Weighted Anderson clusters for the spin-(½, 2) Heisenberg two-leg ladder

Each cell n ∈ ℤ has spins aₙ and bₙ of lengths ½ and 2 (ħ = 1), and

H = Σₙ [aₙ·aₙ₊₁ + bₙ·bₙ₊₁ + aₙ·bₙ].

Bound the ground-state energy per cell, e, by sharing each coupling among its copies in a finite cluster, equally and then optimally.

Gaps and percentage ranges come from the printed, rounded bounds, and the ranges are rounded outwards (lower ends down, upper ends up).

If the translates of K add up to H, then e is at least K's lowest level. All bounds are verified and rounded outwards. On the consecutive sites a₁, b₁, a₂, b₂ (written a₁…b₂), equal shares give

K = a₁·a₂ + b₁·b₂ + (1/2) (a₁·b₁ + a₂·b₂).

For total spin 0, with a₁ + b₁ of length 3/2 or 5/2, the matrix is [[−141/20, −2√6/5], [−2√6/5, −99/20]]. The lowest sectors of K begin at −(24 + √33)/4 ≈ −7.4361 for total spin 0 (2 multiplets), −6.612 for 1 (4), −4.982 for 2 (4) and −2.503 for 3 (4). So e ≥ −7.437.

On b₁…b₃, equal shares give

K = a₂·a₃ + (1/2) (b₁·b₂ + b₂·b₃ + a₂·b₂ + a₃·b₃).

The lowest sectors of K begin at −4.429 for total spin 0 (4 multiplets), −5.478 for 1 (12), −6.5243 for 2 (17) and −5.186 for 3 (16). So e ≥ −6.525.

The lowest multiplet has ⟨b₁·b₂⟩ = −4.92 and ⟨b₂·b₃⟩ = −4.86; ⟨a₂·b₂⟩ = −1.13 and ⟨a₃·b₃⟩ = −1.25. To first order, moving part of a positive coupling to a copy with a higher mean raises the level. Optimizing and rounding gives

K = a₂·a₃ + 0.5 b₁·b₂ + 0.5 b₂·b₃ + 0.75 a₂·b₂ + 0.25 a₃·b₃.

The lowest sectors of K begin at −4.455 for total spin 0, −5.481 for 1, −6.508 for 2 and −5.508 for 3. So e ≥ −6.508.

Matrix-product states of bond dimension χ give e ≤ −5.915 (χ = 2), −6.079 (χ = 4), −6.146 (χ = 8), −6.168 (χ = 16), −6.173 (χ = 32) and −6.174 (χ = 48). For 7 of the 11 clusters tried, picked by their results, the table has the lower bound with equal shares, that level's total spin, and the bound with optimized shares. A gap is the distance to −6.174 as a fraction of |e| ≈ 6.174.

cluster | spins | states | equal shares | total spin | gap | optimized | gap | time
a₁…b₂ | 4 | 100 | −7.437 | 0 | 20% | −7.437 | 20% | 0.02 s
b₁…b₃ | 5 | 500 | −6.525 | 2 | 5.7% | −6.508 | 5.4% | 0.05 s
b₁…a₄ | 6 | 1000 | −6.453 | 5/2 | 4.5% | −6.447 | 4.4% | 0.09 s
a₁…a₄ | 7 | 2000 | −6.480 | 2 | 5.0% | −6.436 | 4.2% | 0.2 s
b₁…b₄ | 7 | 5000 | −6.510 | ½ | 5.4% | −6.418 | 4.0% | 0.3 s
a₁…b₄ | 8 | 10000 | −6.533 | 0 | 5.8% | −6.408 | 3.8% | 0.6 s
a₁…a₅ | 9 | 20000 | −6.483 | ½ | 5.0% | −6.393 | 3.5% | 2 s

So −6.393 ≤ e ≤ −6.174. The lower bound comes from the row a₁…a₅, whose shares are listed below. On a₁…a₄ optimizing gains 0.044. With the rest kept equal, reweighting aₙ·aₙ₊₁ alone recovers 0.8% of the unrounded gain; bₙ·bₙ₊₁ alone, under 0.1%; aₙ·bₙ alone, 86% (separate gains need not add up).

On a₁…a₅, the rounded shares below, listed from left to right, prove e ≥ −6.393. At the optimum, some state of the lowest level gives all copies of a term one mean. The means are uncertified.

term | copies' means at equal shares | new shares | common mean at the optimum | trial state
aₙ·aₙ₊₁ | −0.34, −0.35, −0.32, −0.31 | 0.19, 0.37, 0.31, 0.13 | −0.322 | −0.319
bₙ·bₙ₊₁ | −5.13, −4.43, −5.13 | 0.23, 0.49, 0.28 | −4.823 | −4.611
aₙ·bₙ | −1.38, −1.18, −1.18, −1.28 | 0.02, 0.4, 0.47, 0.11 | −1.248 | −1.245

The classical energy is −5.25, so fluctuations deepen it by 17.6 to 21.8%. Linear spin-wave theory gives −6.1354, above [−6.393, −6.174].

With coupling J on aₙ·bₙ, the cluster b₁…b₃ has these rounded best shares. The upper bounds use χ ≤ 16.

J | equal-share bound | shares of bₙ·bₙ₊₁ | aₙ·bₙ | e ≥ | e ≤
0.25 | −5.817 | 0.5, 0.5 | 0.25, 0 | −5.813 | −5.346
0.5 | −5.994 | 0.5, 0.5 | 0.4, 0.1 | −5.985 | −5.586
1.5 | −7.156 | 0.5, 0.5 | 1, 0.5 | −7.141 | −6.81599
2 | −7.832 | 0.5, 0.5 | 1.5, 0.5 | −7.817 | −7.498